Spectral gap of a quantum graph with nine vertices and 16 wires

The wires are AD, DE, DF, EH, GI of length 1; AB, AE, BH, CH, DG, EI of length 2; BC, BG, BI, CF, FH of length 3. The Hamiltonian is −d²/dx², with ψ continuous and outgoing slopes that add up to zero at each vertex, so λ₁ = 0. Bound the gap λ₂. Does deleting a wire raise it or lower it?

Bounds are rounded outwards (lower ones down, upper ones up). Percentages and ratios come from the printed bounds.

No single cut disconnects the graph, so rearrangement compares it with a ring of the same length 32: λ₂ ≥ π²/256 ≥ 0.0385.

From above, take ψ linear on each wire, with A = −2, B = −3, C = 12, D = −1, E = −1, F = 7, G = −10, H = 5, I = −10.

wire | ℓ | ∫ψ′² | ∫ψ | ∫ψ²
AB | 2 | 1/2 | −5 | 38/3
AD | 1 | 1 | −3/2 | 7/3
AE | 2 | 1/2 | −3 | 14/3
BC | 3 | 75 | 27/2 | 117
BG | 3 | 49/3 | −39/2 | 139
BH | 2 | 32 | 2 | 38/3
BI | 3 | 49/3 | −39/2 | 139
CF | 3 | 25/3 | 57/2 | 277
CH | 2 | 49/2 | 17 | 458/3
DE | 1 | 0 | −1 | 1
DF | 1 | 64 | 3 | 43/3
DG | 2 | 81/2 | −11 | 74
EH | 1 | 36 | 2 | 7
EI | 2 | 81/2 | −11 | 74
FH | 3 | 4/3 | 18 | 109
GI | 1 | 0 | −10 | 100
all | 32 | 2141/6 | 5/2 | 3709/3

With its mean removed, λ₂ ≤ (2141/6)/(3709/3 − (5/2)²/32) = 137024/474677 ≤ 0.2887.

On all such functions, ∫ψ′² − 0.27∫ψ² has the diagonal (1.55, 0.83, 0.4467, 3.05, 2.46, 1.037, 1.293, 1.613, 1.293) and the off-diagonals −1.045 for ℓ = 1, −0.59 for ℓ = 2 and −0.4683 for ℓ = 3. Of its pivots 1.55, 0.605, 0.084, 0.962, −3.35, 6.61, 1.58, 3.52, 0.203, one is negative, so these functions' gap exceeds 0.27. The rest of a general ψ vanishes at the vertices, adds its energy without a cross term, and costs at least π²/9. By Cauchy–Schwarz, 1/λ₂ ≤ 1/0.27 + 9/π², so λ₂ ≥ 0.2166. Dividing the wires into equal elements, the same two arguments give:

length | nodes | lower | upper | width/upper | time
1 | 25 | 0.2466 | 0.2531 | 2.6% | 2 ms
1/2 | 57 | 0.2475 | 0.2492 | 0.68% | 5 ms
1/4 | 121 | 0.24778 | 0.24818 | 0.16% | 9 ms
1/8 | 249 | 0.247841 | 0.247939 | 0.040% | 40 ms

On a wire of length ℓ, a solution of energy k² is fixed by its end values, which allows an exact count. The number of levels below k² is Σ⌊kℓ/π⌋ plus the number of negative Gaussian pivots of the vertex matrix with diagonal Σ cot kℓ and off-diagonals −1/sin kℓ.

Here every kℓ is below π, so only the pivots count.

k | pivots, A to I | count
0.49785 | 3.14, 1.08, −0.132, 8.35, 5.59, 5.83, 2.89, 6.59, 0.00014 | 1
0.49786 | 3.14, 1.08, −0.132, 8.34, 5.59, 5.83, 2.89, 6.59, −0.00019 | 2

The count alone gives 0.2478546 ≤ λ₂ ≤ 0.2478646, and its lower bound is 6.4 times the first one.

Deleting a wire removes both a connection and some length. The same count is repeated for each wire.

deleted | trial ψ at its vertices | new λ₂ ≥ | new λ₂ ≤ | change of midpoint
BC | −3, 12 | 0.20334 | 0.20335 | −18%
DG | −1, −10 | 0.20677 | 0.20678 | −17%
EI | −1, −10 | 0.21293 | 0.21294 | −14%
BH | −3, 5 | 0.21266 | 0.21267 | −14%
DF | −1, 7 | 0.14483 | 0.14484 | −42%
BG | −3, −10 | 0.26057 | 0.26058 | +5.1%
BI | −3, −10 | 0.26055 | 0.26056 | +5.1%
CH | 12, 5 | 0.22956 | 0.22957 | −7.4%
EH | −1, 5 | 0.18497 | 0.18498 | −25%
CF | 12, 7 | 0.28914 | 0.28915 | +17%
FH | 7, 5 | 0.26513 | 0.26514 | +7.0%
AB | −2, −3 | 0.24651 | 0.24652 | −0.54%
AD | −2, −1 | 0.24149 | 0.24150 | −2.6%
AE | −2, −1 | 0.24830 | 0.24831 | +0.18%
DE | −1, −1 | 0.24700 | 0.24701 | −0.34%
GI | −10, −10 | 0.26233 | 0.26234 | +5.8%

Among these, the largest rise is 17%, for CF, and the largest fall is 42%, for DF.